Enclosing the natural occupation numbers of 7-azaindole

7-Azaindole, C₇H₆N₂, has the SMILES c1cnc2[nH]ccc2c1, whose order numbers its heavy atoms. It is held planar, with these (y, z) in Å: C1 (−0.52, −2.14), C2 (0.88, −2.05), N3 (1.57, −0.90), C4 (0.80, 0.19), N5 (1.27, 1.49), C6 (0.19, 2.36), C7 (−0.98, 1.64), C8 (−0.62, 0.25), C9 (−1.29, −0.98). Hydrogens lie on the outer bisectors, with C–H = 1.09 Å and N–H = 1.01 Å. Ĥ is the Coulomb Hamiltonian of 8 of its 10 valence π electrons (54 electrons in all are frozen) in 8 orbitals: π₂² π₃² π₄² π₅² of Hartree–Fock (RHF) in 6-31G, and the 4 virtual π combinations closest to the STO-3G space. Its rounded integrals define a finite-basis problem, not the continuum one. Energies are in mEh, with totals counted from E(RHF) = −377.310 Eh. The Fock levels are π₂ −492, π₃ −415, π₄ −322 (30% on C1), π₅ −297 (25% on C6), π₆ 181 (28% on C9), π₇ 242 (31% on C4), π₈ 319 (33% on C7) and π₉ 456 (23% on C8). Percentages are uncertified weights of orbitals on atoms and, below, of vectors in excitations i → a of the RHF determinant (only the largest are listed).

ψ is the lowest of 1764 ¹A′ states (in Cs), and n₁ ≥ … ≥ n₈ are the eigenvalues of its spin-summed one-electron density matrix. Given sharp floors L under its energy and β under the next level, bound them from the energies E and occupations of trial states φ: the normalized Møller–Plesset wavefunctions through a given order. Bounds are rounded outwards. Widths are taken from the printed bounds; other table entries, intermediate steps and diagnostics use unrounded values.

As an exception, sums of occupations come from their rounded bounds. The margin (±) from Weyl's inequality is rounded up.

The second ¹A′ level (46% π₄ → π₆), rounded down, is β = 154. A verified Cholesky factorization of Ĥ − β plus a rank-one term proves that only ψ lies below it (this step needs the whole matrix, and is not timed below). A converged Temple bound gives L ≈ −80.3523. By Eckart, the angle between φ and ψ has sin²θ ≤ (E − L)/(β − L). Half of any orbital's occupation is a probability, sin²α, and no measurement separates two states by more than their angle, so α moves by at most θ. By min–max this holds for each n_k.

Order 2 lies 4.3414 above L, so θ ≤ arcsin √(4.3414/234.352) ≈ 0.1366. Its n₅ = 0.0530 has α = 0.1635, so ψ's lies between 2 sin²(0.1635 − θ) and 2 sin²(0.1635 + θ), in [0.001, 0.175]. Its n₄ = 1.9480 has α = 1.4089, so ψ's lies between 2 sin²(1.4089 − θ) and 2 sin²(1.4089 + θ), in [1.827, 1.999]. Weyl's inequality with the trace distance gives only n₅ = 0.0530 ± 0.273, which does not even prove it positive. The last column divides by the uncertified true n₅ = 0.0840.
φ | dimension | ms to find φ | E − L | θ ≤ | true θ (uncertified) | n₄ of φ | of ψ | n₅ of φ | of ψ | width/n₅
RHF | 1 | <0.1 | 80.4 | 0.626 | 0.33 | 2 | [1.314, 2] | 0 | [0, 0.686] | 8.2
order 1 | 153 | 2 | 15.5 | 0.261 | 0.16 | 1.9708 | [1.723, 2] | 0.0300 | [0, 0.279] | 3.3
order 2 | 1195 | 4 | 4.34 | 0.137 | 0.084 | 1.9480 | [1.827, 1.999] | 0.0530 | [0.001, 0.175] | 2.1
order 3 | 1747 | 5 | 1.31 | 0.0748 | 0.046 | 1.9342 | [1.870, 1.977] | 0.0669 | [0.023, 0.131] | 1.3
order 4 | 1764 | 7 | 0.392 | 0.0410 | 0.025 | 1.9262 | [1.892, 1.954] | 0.0749 | [0.046, 0.110] | 0.76
order 6 | 1764 | 9 | 0.0317 | 0.0117 | 0.0066 | 1.9194 | [1.909, 1.929] | 0.0818 | [0.072, 0.092] | 0.24
order 8 | 1764 | 11 | 0.00215 | 0.00303 | 0.0016 | 1.9176 | [1.9151, 1.9200] | 0.0836 | [0.0812, 0.0861] | 0.058

With order 8's θ ≤ 0.00303:
occupation | φ's natural orbital | in φ | α | in ψ
n₁ | 67% π₂ | 1.9776 | 1.4648 | [1.9763, 1.9789]
n₂ | 54% π₃ | 1.9544 | 1.4193 | [1.9526, 1.9563]
n₃ | 74% π₄ | 1.9356 | 1.3904 | [1.9334, 1.9378]
n₄ | 74% π₅ | 1.9176 | 1.3664 | [1.9151, 1.9200]
n₅ | 100% π₆ | 0.0836 | 0.2059 | [0.0812, 0.0861]
n₆ | 96% π₇ | 0.0620 | 0.1770 | [0.0599, 0.0642]
n₇ | 98% π₈ | 0.0474 | 0.1545 | [0.0455, 0.0493]
n₈ | 97% π₉ | 0.0217 | 0.1043 | [0.0204, 0.0230]

The weak occupations, from n₅ on, add up to [0.207, 0.223], while 8 less the others gives [0.207, 0.223]. Between 0.02 and 1.98, a common rule for choosing active orbitals, lie n₁ to n₈, and provably no others. Lowering L by 0.1 would widen n₅ to [0.067, 0.102], by 1 to [0.039, 0.144] and by 10 to [0, 0.318].